The best shape of cluster for the two-orbital Kanamori model on the face-centred cubic lattice at n = 1

Spin-½ electrons move on an infinite three-dimensional lattice. Each site i also has a second orbital, labelled i′. The bond vectors, in the lattice basis, are (1,0,0), (0,1,0), (0,0,1), (1,0,−1), (1,−1,0), (0,1,−1). Each site has twelve bonds.

  H = Σ_bonds [−t T_ij − t′ T_i′j′] + Σ_sites [U d_i + U₂ d_i′ + ε′ n_i′ + U′ n_i n_i′ − J_H(2 S_i·S_i′ + (1/2) n_i n_i′ − P_ii′)],

with T_ij = Σ_σ (c†_iσ c_jσ + h.c.), n_i = n_i↑ + n_i↓, d_i = n_i↑ n_i↓, S_i the spin at i and P_ij = c†_i↑ c†_i↓ c_j↓ c_j↑ + h.c. Here t = 1, t′ = 1, U = 4, U₂ = 4, ε′ = 2, U′ = 2 and J_H = 1. There is n = 1 electron per site, and e is the ground-state energy per site.

Which of these clusters of four sites gives the highest lower bound on e? Sites are named by position, so 100 is the site at (1,0,0).
  (a) 010 011 012 101
  (b) 010 011 100 101
  (c) 010 011 100 110
  (d) 000 001 010 100

Bounds are rounded outwards (lower ones down, upper ones up). Gaps come from the printed numbers.

Averaging a ground state over the lattice's symmetries keeps its energy and gives equivalent terms equal means. So if a cluster operator h has the same total coefficient, for each type of term, as one cell of H − μ Σ (n_i + n_i′), then e − μ = ⟨h⟩, which is at least the lowest level λ of h over all sectors of particle number and Sᶻ. Each bound has its own best μ, and a cluster's means refer to a mixture of the lowest states of h with the right density. A cell has six bonds, so with the sites numbered as listed, equal weights are:
cluster | bonds | shape | weight of a bond | of a site
(a) | 12 23 24 | star | 2 | 1/4
(b) | 12 13 24 34 | 4-ring | 3/2 | 1/4
(c) | 12 13 14 24 34 | two triangles | 6/5 | 1/4
(d) | 12 13 14 23 24 34 | complete graph | 1 | 1/4

Upper bounds come from trial states. Uncorrelated sites, filled at random so as to minimize just the on-site terms, have energy 0. A Hartree–Fock state with no appreciable local spins and about equal densities on all sites gives e ≤ −3.2759. Separate rods holding 5/12 of the bonds, in matrix-product states of bond dimension 50, give e ≤ −1.7980. A gap is the distance from a lower bound to −3.2759, relative to the energy 3.2759 gained over the uncorrelated sites.

Each bound is at its best μ. N lists the particle numbers in one optimal mixture, with uncertified probabilities.
cluster | equal weights | optimized weights | gap | N | seconds
(a) | −11.7786 | −10.1870 | 211% | 4 | 10
(b) | −10.1932 | −10.1932 | 211% | 4 | 4
(c) | −10.4370 | −10.1870 | 211% | 4 | 5
(d) | −10.1870 | −10.1870 | 211% | 4 | 4

Clusters (a), (c) and (d) tie for best after optimization, while with equal weights (d) is best. Reweighting helps (a) most, by 1.5916.

For (d) the weights, at μ = 0, round to
  h = −6(T_12 + T_13 + T_14 + T_23 + T_24 + T_34)/6 − 6(T_1′2′ + T_1′3′ + T_1′4′ + T_2′3′ + T_2′4′ + T_3′4′)/6 + (P_11′ + P_22′ + P_33′ + P_44′)/4 − 2(S_1·S_1′ + S_2·S_2′ + S_3·S_3′ + S_4·S_4′)/4 + 4(d_1 + d_2 + d_3 + d_4)/4 + 4(d_1′ + d_2′ + d_3′ + d_4′)/4 + 1.5(n_1 n_1′ + n_2 n_2′ + n_3 n_3′ + n_4 n_4′)/4 + 2(n_1′ + n_2′ + n_3′ + n_4′)/4.
With 0, 1, 2, … electrons the lowest levels are about 0.00, −3.00, −5.78, −8.09, −10.187, −8.78, −7.39, −5.86, −3.76, −1.62, 0.56, 3.12, 5.64, 8.25, 11.50, 14.75, 18.00. The proved minimum gives e ≥ −10.1870.

The gap 6.9111 of (d) splits among the terms of H by the difference of their uncertified means:
term | coefficient per site | mean in the bound | in the best trial state | part of the gap
T_ij | −6 | 0.9953 | 0.4429 | 3.314
T_i′j′ | −6 | 0.9952 | 0.3796 | 3.694
d_i | 4 | 0.0521 | 0.0934 | 0.165
n_i′ | 2 | 0.5000 | 0.3888 | −0.222
Four smaller terms, not listed, make up −0.040.

Two shapes can share H, each adding its own λ. Pairing (d) with (c) gains nothing at this precision. No other pair was tried.

Result: −10.1870 ≤ e ≤ −3.2759, a gap of 211%. The lower bound comes from cluster (d), as worked above.

With U, U₂, U′ and J_H tripled, the optimized bounds become (a) −8.8553, (b) −8.8965, (c) −8.8552 and (d) −8.8551, so now (d) is best.